Lattice gas on the two-sublattice bcc lattice, with V₁, V₂, V₂′, ε_A and ε_B

The infinite two-sublattice bcc lattice consists of the integer points (x, y, z) with all three coordinates even (type A) or all odd (type B), with metric R² = x² + y² + z². Each site has an occupation n = 0 or 1, and H = Σ V nᵢnⱼ, counting each pair once, with couplings labelled by symmetry class. A particle also costs ε_A on type A and ε_B on type B.

class | R² | example | pairs per site
1 | 3 | (0,0,0) to (1,1,1), A–B | 4
2 | 4 | (0,0,0) to (2,0,0), A–A | 3/2
2′ | 4 | (−1,1,1) to (1,1,1), B–B | 3/2

Bound the least energy per site E₀ at each density θ from 0 to 1, for (V₁, V₂, V₂′, ε_A, ε_B) = (20, 5, 5, 13, 0), (1, 1, 1, 0, 0) and (6, 2, 6, 0, 5).

With spatial averages θ = ⟨n⟩ and P = ⟨nᵢnⱼ⟩, the energy per site is E = 4V₁P₁ + (3/2)V₂P₂ + (3/2)V₂′P₂′ + (1/2)ε_A θ_A + (1/2)ε_B θ_B. An inequality that holds in every state of a small cluster can be averaged over all the cluster's symmetry images. That makes it a linear constraint on these moments in any configuration, periodic or not. Below, a, b, c, … are the values on a cluster's sites, in order, and brackets give the classes of their pairs. Coexisting domains of two structures attain the chord between their points (θ, E). Kanamori's method proves a chord to be E₀ by writing E minus the chord as a sum of nonnegative terms. Overall θ = (θ_A + θ_B)/2.

For (20, 5, 5, 13, 0), E = (13/2)θ_A + 80P₁ + (15/2)P₂ + (15/2)P₂′. A search of periodic cells suggests these structures, with moments (θ_A, θ_B, P₁, P₂, P₂′):
I: the empty lattice; (0, 0, 0, 0, 0); θ = 0, E = 0
II: particles only where x + y + z ≡ 1 mod 4 (4-site cell, space group Fm-3m); (0, 1/2, 0, 0, 0); θ = 1/4, E = 0
III: vacancies on type A and particles on type B; (0, 1, 0, 0, 1); θ = 1/2, E = 15/2
IV: vacancies only where x + y + z ≡ 0 mod 4 (4-site cell, space group Fm-3m); (1/2, 1, 1/2, 0, 1); θ = 3/4, E = 203/4
V: the full lattice; (1, 1, 1, 1, 1); θ = 1, E = 203/2

Chord I–II is exact, as E = (13/2)θ_A + 80P₁ + (15/2)P₂ + (15/2)P₂′ ≥ 0.
On the tetrahedron a (0,0,0), b (2,0,0), c (1,−1,1), d (1,1,1) [types AABB; ac, ad, bc, bd in class 1; ab in 2; cd in 2′], the integer N = a+b+c+d has ⟨N⟩ = 2θ_A + 2θ_B and ⟨N²⟩ = 2θ_A + 2θ_B + 8P₁ + 2P₂ + 2P₂′, so (N−1)(N−2) ≥ 0 gives L₁ = 1 − 2θ_A − 2θ_B + 4P₁ + P₂ + P₂′ ≥ 0.
Chord II–III is exact, as E − (30θ − 15/2) = (15/2)L₁ + (13/2)θ_A + 50P₁ ≥ 0.
On (0,0,0), (1,1,1) [types AB; in class 1], L₂ = ⟨(1−a)(1−b)⟩ = 1 − θ_A − θ_B + P₁ ≥ 0.
On the sites of L₁, N = a+b+c+d has ⟨N⟩ = 2θ_A + 2θ_B and ⟨N²⟩ = 2θ_A + 2θ_B + 8P₁ + 2P₂ + 2P₂′, so (N−2)(N−3) ≥ 0 gives L₃ = 3 − 4θ_A − 4θ_B + 4P₁ + P₂ + P₂′ ≥ 0.
Chord III–IV is exact, as E − (173θ − 79) = 50L₂ + (15/2)L₃ + (13/2)(1 − θ_B) ≥ 0.
On (0,0,0), (2,0,0) [types AA; in class 2], L₄ = ⟨(1−a)(1−b)⟩ = 1 − 2θ_A + P₂ ≥ 0.
On (−1,1,1), (1,1,1) [types BB; in class 2′], L₅ = ⟨(1−a)(1−b)⟩ = 1 − 2θ_B + P₂′ ≥ 0.
Chord IV–V is exact, as E − (203θ − 203/2) = 80L₂ + (15/2)L₄ + (15/2)L₅ + (13/2)(1 − θ_B) ≥ 0.

So at chemical potential μ the ground state has θ = 1/4 for 0 < μ < 30, θ = 1/2 for 30 < μ < 173 and θ = 3/4 for 173 < μ < 203. A linear program at fixed θ also bounds E₀, starting from the range that the one-site moments leave each term alone (Fréchet's inequalities). The table gives its bound at the θ of II, III and IV as larger clusters are admitted, and the worst gap there, relative to the 39/2 by which III beats a random arrangement with the same θ, which has E = 27.

θ | 1/4 | 1/2 | 3/4 | gap
each term alone (Fréchet) | 0 | 13/4 | 203/4 | 22%
plus L on ≤ 4 sites | 0 | 15/2 | 203/4 | 0

For (1, 1, 1, 0, 0), E = 4P₁ + (3/2)P₂ + (3/2)P₂′. The candidates are:
I: θ = 0, E = 0
II: θ = 1/4, E = 0
VI: particles only where x + y + z ≡ 0, 1 mod 4 (4-site cell, space group F-43m); (1/2, 1/2, 1/4, 0, 0); θ = 1/2, E = 1
IV: θ = 3/4, E = 7/2
V: θ = 1, E = 7

Chord I–II is exact, as E = 4P₁ + (3/2)P₂ + (3/2)P₂′ ≥ 0.
Chord II–VI is exact, as E − (4θ − 1) = L₁ + (1/2)P₂ + (1/2)P₂′ ≥ 0.
Chord VI–IV is exact, as E − (10θ − 4) = L₃ + (1/2)L₄ + (1/2)L₅ ≥ 0.
Chord IV–V is exact, as E − (14θ − 7) = 4L₂ + (3/2)L₄ + (3/2)L₅ ≥ 0.
So θ = 1/4 for 0 < μ < 4, θ = 1/2 for 4 < μ < 10 and θ = 3/4 for 10 < μ < 14.

For (6, 2, 6, 0, 5), E = (5/2)θ_B + 24P₁ + 3P₂ + 9P₂′. The candidates are:
I: θ = 0, E = 0
VII: particles only where x + y + z ≡ 0 mod 4 (4-site cell, space group Fm-3m); (1/2, 0, 0, 0, 0); θ = 1/4, E = 0
VIII: particles on type A and vacancies on type B; (1, 0, 0, 1, 0); θ = 1/2, E = 3
IX: vacancies only where x + y + z ≡ 1 mod 4 (4-site cell, space group Fm-3m); (1, 1/2, 1/2, 1, 0); θ = 3/4, E = 65/4
V: θ = 1, E = 77/2

Chord I–VII is exact, as E = (5/2)θ_B + 24P₁ + 3P₂ + 9P₂′ ≥ 0.
Chord VII–VIII is exact, as E − (12θ − 3) = (7/4)L₁ + (5/4)L₄ + 17P₁ + (29/4)P₂′ ≥ 0.
Chord VIII–IX is exact, as E − (53θ − 47/2) = 6L₃ + (5/2)(1 − θ_A) + 3(1 − P₂) + 3P₂′ ≥ 0.
Chord IX–V is exact, as E − (89θ − 101/2) = 24L₂ + 3L₄ + 9L₅ + (29/2)(1 − θ_A) ≥ 0.
So θ = 1/4 for 0 < μ < 12, θ = 1/2 for 12 < μ < 53 and θ = 3/4 for 53 < μ < 89.

The searches whose results were kept took 0.8 s.